Grand potential of free fermions on the king's-move lattice at T = 1/2

The infinite king's-move lattice has a site at each integer (r₁,r₂). Bonds join sites that differ by (1,0), (0,1), (1,−1) or (1,1). Spinless fermions hop with the one-particle matrix h, whose elements are −1 on every bond, at zero chemical potential. With Boltzmann's constant 1, bound W = −T ln 2 − Ω, where Ω is the grand potential per site.

Bounds are rounded outwards (lower ones down, upper ones up), and the gaps between them come from the printed numbers.

Over h's eigenvalues ε, Ω = ⟨ε⟩/2 − T⟨ln 2cosh(ε/2T)⟩. So W is the mean of g(x) = (1/2) ln cosh(√x) over the spectrum of x = h². As a sum of T ln(1 + x/ν²) over Matsubara frequencies ν, g has derivatives of alternating sign. The largest absolute row sum of h is 8, so x ≤ 64.

Summing the squares in a row of hᵏ gives the diagonal of h²ᵏ.
h²: 8×1² = 8; h⁴: 8² + 4×4² + 4×3² + 12×2² + 4×1² = 216; h⁶: 8×27² + 24² + 12×12² + 4×7² + 12×6² + 8×3² + 4×1² = 8840; h⁸: 216² + 4×168² + 4×132² + 4×124² + 8×100² + 4×70² + 4×48² + 8×40² + 8×28² + 4×19² + 8×16² + 4×12² + 8×10² + 8×4² + 4×1² = 423640.

For k = 0, 1, …, the moments mₖ = ⟨xᵏ⟩ begin 1, 8, 216, 8840, 423640, 21824208, 1171230984, 64574844048. The means of (64 − x)xᵏ begin 56, 296, 4984, 142120, 5288752, 225518328.

A Gauss, Radau or Lobatto rule replaces the spectrum by a few weighted nodes with the same moments up to order K, fixing none, one or both ends of x's range as nodes. The others are the roots of a polynomial that is orthogonal under the weight which vanishes at those ends. The rule integrates a Hermite interpolant of g, whose remainder has one sign, so rules with a node at 0 give lower bounds and the others upper bounds.
K = 1: Lobatto gives (7/8) g(0) + (1/8) g(64), so W ≥ 0.456.
   Gauss gives g(8), so W ≤ 1.070.
K = 2: Radau gives (19/27) g(0) + (8/27) g(27), so W ≥ 0.667.
   Radau gives (392/411) g(37/7) + (19/411) g(64) ≈ 0.771 + 0.169, so W ≤ 0.940.
K = 3: Lobatto gives (374/623) g(0) + 0.37274 g(623/37) + (47/1745) g(64) ≈ 0 + 0.636 + 0.098, so W ≥ 0.734.
   Gauss, from the roots of 19x² − 889x + 3008, gives 0.8903 g(3.672) + 0.1097 g(43.12) ≈ 0.5540 + 0.3222, so W ≤ 0.877.
K = 4: Radau, from the roots of 47x² − 2890x + 26095, gives 0.5030 g(0) + 0.43276 g(10.996) + 0.06420 g(50.49) ≈ 0 + 0.5678 + 0.2058, so W ≥ 0.773.
   Radau, from the roots of 374x² − 12663x + 33647, gives 0.8389 g(2.907) + 0.1437 g(30.95) + 0.017384 g(64) ≈ 0.438 + 0.350 + 0.064, so W ≤ 0.852.
K = 5: Lobatto, from the roots of 269176x² − 13392883x + 96266337, gives 0.4493 g(0) + 0.4600 g(8.714) + 0.07894 g(41.04) + 0.01174 g(64) ≈ 0 + 0.5202 + 0.2255 + 0.0429, so W ≥ 0.788.
   Gauss, from the roots of 105016x³ − 8079339x² + 134197449x − 256783808, gives 0.7667 g(2.195) + 0.1880 g(20.56) + 0.04526 g(54.18) ≈ 0.322 + 0.361 + 0.151, so W ≤ 0.834.

Gaps are relative to the last row's midpoint, W ≈ 0.812, and some odd K are skipped.
K | W ≥ | W ≤ | gap/W
6 | 0.798 | 0.825 | 3.3%
7 | 0.803 | 0.820 | 2.1%
8 | 0.8067 | 0.8165 | 1.2%
10 | 0.8101 | 0.8139 | 0.47%
12 | 0.8112 | 0.8128 | 0.20%
14 | 0.81174 | 0.81234 | 0.074%
16 | 0.81193 | 0.81218 | 0.031%
18 | 0.812000 | 0.812099 | 0.012%
20 | 0.812028 | 0.812071 | 0.0053%
These rules and 20 exact moments took 0.2 s. The high-temperature series begins 2 − 9 + 884/9 − 25721/18 ≈ −1338, with growing terms. At K = 8, knowing only x ≤ 128 gives W ≤ 0.8181, and having no ceiling W ≤ 0.8191, which multiply the gap by 1.2 and 1.3.

The derivatives of ½√x tanh(√x/2T) and of √x alternate too. At K = 20, the first gives the energy −1.04493 ≤ ⟨H − μN⟩ ≤ −1.04457 per site, hence for the entropy s = (⟨H − μN⟩ − Ω)/T, 0.22734 ≤ s ≤ 0.22815. The second gives −1.110 ≤ Ω ≤ −1.089 at T = 0.